A correlation in the Ising antiferromagnet on a three-dimensional net with coordination 2 and 5

The infinite net has sites A, B and C in each cell (x,y,z). The bonds are A–B, A–C, A–C(−1,0,0), A–C(0,0,−1), A–C(−1,0,−1), B–C(0,−1,0) and their translates, where a bare letter means cell 0. Each site has a spin + or −, and δᵢⱼ is 1 for equal spins and 0 otherwise. The Boltzmann weight has a factor (2/3)^δᵢⱼ for each bond. Up to a shift of the energy's zero, that is H = −ΣJσᵢσⱼ with βJ = −0.203. Bound ⟨δᵢⱼ⟩ on sites A and C(−1,0,0), averaged over the lattice's symmetries, in any periodic Gibbs state.

Bounds are rounded outwards (lower ones down, upper ones up), and the gaps between them come from the printed numbers.

Averaging over lattice symmetries and reversing all spins keeps a state Gibbs. In a Gibbs state any finite set of free sites has Boltzmann probabilities given its boundary (the Dobrushin–Lanford–Ruelle equations), but the boundary's distribution is unknown. So any quantity's average lies between its least and greatest conditional mean, and terms that average to zero by symmetry may be added to it first. The tables give these conditional means, with one boundary state for each distinct row of means, and in each ⟨X⟩ is the wanted average.

Let site 0 = A be free, with the boundary 1 = B, 2 = C, 3 = C(−1,0,0), 4 = C(0,0,−1), 5 = C(−1,0,−1). Take X = (δ₀₂ + δ₀₃ + δ₀₄ + δ₀₅)/4.
boundary | odds +:− | X
+++++ | 32:243 | 32/275
++++− | 8:27 | 51/140
+++−− | 2:3 | 1/2
++−−− | 3:2 | 9/20
+−−−− | 27:8 | 8/35
X is least at +++++, so ⟨X⟩ ≥ 32/275. X is greatest at +++−−, so ⟨X⟩ ≤ 1/2.

Let sites 0 = C(−1,0,−1) and 1 = A be free, with the boundary 2 = A(−1,0,−1), 3 = A(0,0,−1), 4 = A(−1,0,0), 5 = B(−1,1,−1), 6 = B, 7 = C, 8 = C(−1,0,0), 9 = C(0,0,−1). Take X = δ₀₁ and Y = (δ₀₃ + δ₀₄ + δ₁₈ + δ₁₉)/4. By symmetry ⟨X⟩ = ⟨Y⟩.
boundary | odds ++:+−:−+:−− | X | Y | X + (6/11)(X − Y) | X − (3/8)(X − Y)
++++++++ | 256:1944:1944:6561 | 0.637 | 0.206 | 0.872 | 0.475
+++++++− | 64:216:486:729 | 61/115 | 0.3436 | 0.632 | 0.460
++++++−− | 32:48:243:162 | 2/5 | 29/97 | 0.455 | 0.362
+++++−++ | 64:216:486:729 | 61/115 | 83/299 | 0.668 | 0.436
+++++−+− | 32:48:243:162 | 2/5 | 129/388 | 0.437 | 0.375
+++++−−− | 96:64:729:216 | 24/85 | 44/221 | 0.328 | 0.251
++++−−++ | 32:48:243:162 | 2/5 | 71/194 | 0.419 | 0.387
++++−−+− | 96:64:729:216 | 24/85 | 285/884 | 0.261 | 0.297
++++−−−− | 864:256:6561:864 | 0.2022 | 0.1311 | 0.241 | 0.176
+++−+++− | 16:54:54:81 | 97/205 | 69/164 | 0.502 | 0.454
+++−++−− | 8:12:27:18 | 2/5 | 5/13 | 0.408 | 0.394
+++−+−++ | 16:54:54:81 | 97/205 | 14/41 | 0.545 | 0.424
+++−+−+− | 8:12:27:18 | 2/5 | 21/52 | 0.398 | 0.401
+++−+−−− | 24:16:81:24 | 48/145 | 8/29 | 0.361 | 0.310
+++−−−++ | 8:12:27:18 | 2/5 | 11/26 | 0.387 | 0.409
+++−−−+− | 24:16:81:24 | 48/145 | 45/116 | 0.300 | 0.352
++−++++− | 16:54:54:81 | 97/205 | 1/2 | 0.459 | 317/656
++−+++−− | 8:12:27:18 | 2/5 | 25/52 | 0.356 | 0.430
++−++−+− | 8:12:27:18 | 2/5 | 1/2 | 0.345 | 0.438
++−+−−++ | 8:12:27:18 | 2/5 | 27/52 | 0.335 | 0.445
++−+−−+− | 24:16:81:24 | 48/145 | 1/2 | 381/1595 | 0.394
X + (6/11)(X − Y) is least at ++−+−−+−, so ⟨X⟩ ≥ 381/1595. X − (3/8)(X − Y) is greatest at ++−++++−, so ⟨X⟩ ≤ 317/656.

Using every such identity gives a linear program for the boundary states' probabilities. Each row below adds one set of free sites, which replaces any that it contains. Gaps are relative to |⟨δᵢⱼ⟩ − 1/2|, the distance from random states, which is 0.108 at the Monte Carlo estimate ⟨δᵢⱼ⟩ ≈ 0.392.
region added | unknowns | ⟨δᵢⱼ⟩ ≥ | ⟨δᵢⱼ⟩ ≤ | gap | time
each single site | 8 | 0.149 | 0.500 | 325% | 0.01 s
A, B | 6 | 0.154 | 0.500 | 320% | <0.01 s
C(−1,0,−1), A | 54 | 0.305 | 0.444 | 129% | 0.03 s
C(−1,0,−1), B(−1,1,−1), A | 80 | 0.314 | 0.442 | 119% | 0.03 s
C(0,−1,0), A, B | 102 | 0.314 | 0.442 | 119% | 0.05 s
C(−1,0,−1), B(−1,1,−1), A, B | 70 | 0.319 | 0.441 | 113% | 0.04 s
C(−1,0,0), A, B, A(0,0,1), B(0,0,1) | 342 | 0.350 | 0.419 | 64% | 0.4 s
C(−1,0,0), A, B, B(−1,1,0), A(0,0,1), B(0,0,1) | 294 | 0.350 | 0.418 | 63% | 0.6 s
C(−1,0,0), A, B, C, B(−1,1,0), A(0,0,1), B(0,0,1) | 1,078 | 0.350 | 0.418 | 63% | 19 s
C(−1,0,0), A, B, C, B(−1,1,0), B(0,1,0), A(0,0,1), B(0,0,1) | 320 | 0.350 | 0.418 | 63% | 3 s

In row 7, the range is [0.241, 0.533] from one region and its own symmetries alone, the same with identities between single sites and [0.350, 0.421] with those between pairs. With the weight (2/3)^(δᵢⱼ) changed to w^(δᵢⱼ), row 7 gives [0.018, 0.369] at w = 1/3, [0.149, 0.388] at w = 1/2, [0.435, 0.450] at w = 4/5 and [0.464, 0.469] at w = 7/8.